The fifth ²P° level of Fe²³⁺, by projecting the repulsion

Fe²³⁺ has three electrons around a clamped point nucleus of charge Z = 26. In the continuum, H = Σᵢ(pᵢ²/2 − 26/rᵢ) + Σᵢ<ⱼ 1/rᵢⱼ hartree. The sector ²P° has spin 1/2, L = 1 and odd parity, with multiplets at E₁ ≤ E₂ ≤ …. Enclose E₅.

Bounds and ranges are rounded outwards (lower ends down, upper ends up), with the blocks' levels rounded down. The shares kept and each step's gap come from the printed numbers.

Without repulsion the orbitals lie at −338/n², and ²P° begins with 1s²2p at −760.5; 1s²3p at −713.556; 1s²4p at −697.125; 1s²5p at −689.52; 1s²6p at −685.389; 1s²7p at −682.898. So E₅ ≥ −685.389. As Z → ∞ the fifth level becomes 1s²6p. The hydrogenic Slater integrals of 1s²6p, in units of Z, are F⁰ = 5/8 for 1s²; F⁰ = 0.02748, G¹ = 0.001599 for 1s6p.

For a projector P on pair functions, Cauchy–Schwarz gives 1/r₁₂ ≥ P(P r₁₂ P)⁻¹P (Bazley). With a single function this replaces ⟨1/r₁₂⟩ by 1/⟨r₁₂⟩. At Z = 26 the three pairs of 1s²6p ²P° are:
pair | number | ⟨1/r₁₂⟩ | ⟨r₁₂⟩ | share kept
1s² ¹S | 1 | F⁰ = 16.25 | 0.08413 | 73%
1s6p ³P° | 3/2 | F⁰ − G¹/3 = 0.7006 | 2.040 | 70%
1s6p ¹P° | 1/2 | F⁰ + G¹/3 = 0.7283 | 2.039 | 67%
Summed over pairs, that keeps 12.9 of a repulsion of 17.7.

Let P cover all pairs from 1s, 2p–6p, so that an electron outside this set feels no repulsion. Lower all omitted orbitals of each l to the first of them, written for instance ≥7p (Fox). This comparison Hamiltonian splits into blocks. The inner block, with all three in the set, has 130 states, starting at −738.161, −696.909, −682.530, −675.893 and −672.319. The others have infinitely degenerate levels. Here are the lowest few, one for each symmetry of the core, which is named by its largest component:
1s² ¹S + ≥7p: −664.031 − 338/49 ≥ −670.929
1s2p ³P° + ≥2s: −417.383 − 338/4 ≥ −501.883
No such block undercuts −672.319, so E₅ ≥ −672.319.

Next we add hydrogenic shells or compact orbitals r^(l+j) exp(−52r), j = 0, 1, …, whose one-electron levels are also replaced by lower bounds. Compact (1,1) means one s and one p in all. At each step E₅ lies above the lesser of the two block columns, and below full CI in the same orbitals, all verified in interval arithmetic. Gaps are relative to 17.487, the best CI energy's rise above −685.389, and times leave out the integrals and the other moves.
step | added | states | inner block's fifth level | lowest other block | CI | gap | seconds | other moves tried, and their gaps
1 | 1s, 2p–6p | 130 | −672.319 | ¹S + ≥7p at −670.929 | −667.454 | 28% | 0.06 | –
2 | compact (1,1) | 240 | −669.324 | ¹S + ≥7p at −667.940 | −667.523 | 10% | 0.07 | 7p: 26%
3 | compact (2,2,1) | 469 | −668.737 | ¹S + ≥7p at −667.365 | −667.599 | 6.5% | 0.09 | 7p: 8.7%
4 | 7p | 656 | −668.671 | ¹S + ≥8p at −665.749 | −667.807 | 4.9% | 0.1 | compact (3,3,2,1): 5.3%; 3d: 6.5%
5 | compact (3,3,2,1) | 1262 | −668.485 | ¹S + ≥8p at −665.583 | −667.833 | 3.7% | 0.2 | 8p: 4.6%; 3d: 4.9%
6 | compact (5,4,3,2) | 2444 | −668.381 | ¹S + ≥8p at −665.498 | −667.845 | 3.1% | 0.3 | 8p: 3.4%; 3d: 3.7%
7 | compact (7,6,5,4,3) | 7536 | −668.250 | ¹S + ≥8p at −665.403 | −667.863 | 2.2% | 0.9 | 8p: 2.7%; 3d: 3.1%
8 | 8p | 8429 | −668.224 | ¹S + ≥9p at −664.294 | −667.887 | 1.9% | 0.6 | 3d: 2.2%
9 | 9p | 9408 | −668.214 | ¹S + ≥10p at −663.501 | −667.897 | 1.8% | 4.8 | 3d: 1.9%
10 | 10p | 10479 | −668.206 | ¹S + ≥11p at −662.915 | −667.902 | 1.7% | 3.5 | 3d: 1.8%
Thus −668.206 ≤ E₅ ≤ −667.902, from step 10.

These diagnostics are uncertified, and use unrounded values. The last CI state's repulsion of 17.3 comes mainly from the pair symmetries below. The fourth column is the share that the projection misses in each step's own CI state. The last is how far the fifth inner level, whichever state that then is, falls if this symmetry's repulsion is dropped.
symmetry | pairs | repulsion | missed at steps 1–10 | fall
¹S | 1.00 | 15.9 | 26%, 6.6%, 3.4%, 3.4%, 2.4%, 1.9%, 1.3%, 1.3%, 1.3%, 1.3% | 15.9
³P° | 1.50 | 1.01 | 33%, 25%, 17%, 8.5%, 5.5%, 3.8%, 2.0%, 1.4%, 1.1%, 0.97% | 0.958
¹P° | 0.50 | 0.349 | 37%, 26%, 17%, 9.0%, 5.7%, 4.0%, 2.1%, 1.5%, 1.3%, 1.2% | 0.323
In all 0.23 is missed, 94% of it in ¹S pairs, against a last gap of 0.304. Traces aside, the CI state (in brackets, the inner block's) has 2.000 (2.000) s and 1.000 (1.000) p electrons, and in unscreened orbitals it includes 89.5% (92.0%) 1s²6p, 6.3% (4.1%) 1s²7p, 2.6% (2.0%) 1s²5p and 0.69% (0.40%) 1s²8p.

The ²P° continuum starts at the lowest ¹S level of Fe²⁴⁺, which a separate calculation puts in [−659.91, −659.90]. So E₅ is bound by 7.99 to 8.31 hartree (217.4 to 226.2 eV). Step 10's other eigenvalues put E₁ in [−732.854, −732.594], E₂ in [−692.375, −692.094], E₃ in [−678.256, −677.970] and E₄ in [−671.740, −671.443]. With the inner block's next level in place of its fifth, the lower bound on E₆ first clears −667.902 at step 3, with −667.365, and reaches −666.077 at step 10, which proves E₆ − E₅ ≥ 1.825.

Beyond first order, Δ = E₅ + (73/72)Z² − 0.67943Z lies in [−0.483, −0.178]. Projection and CI at other charges give:
Si¹¹⁺, Z = 14 (1s, 2p–10p + 25 compact): E₅ in [−189.553, −189.401], Δ in [−0.343, −0.190]
Ar¹⁵⁺, Z = 18 (1s, 2p–10p + 25 compact): E₅ in [−316.663, −316.455], Δ in [−0.393, −0.184]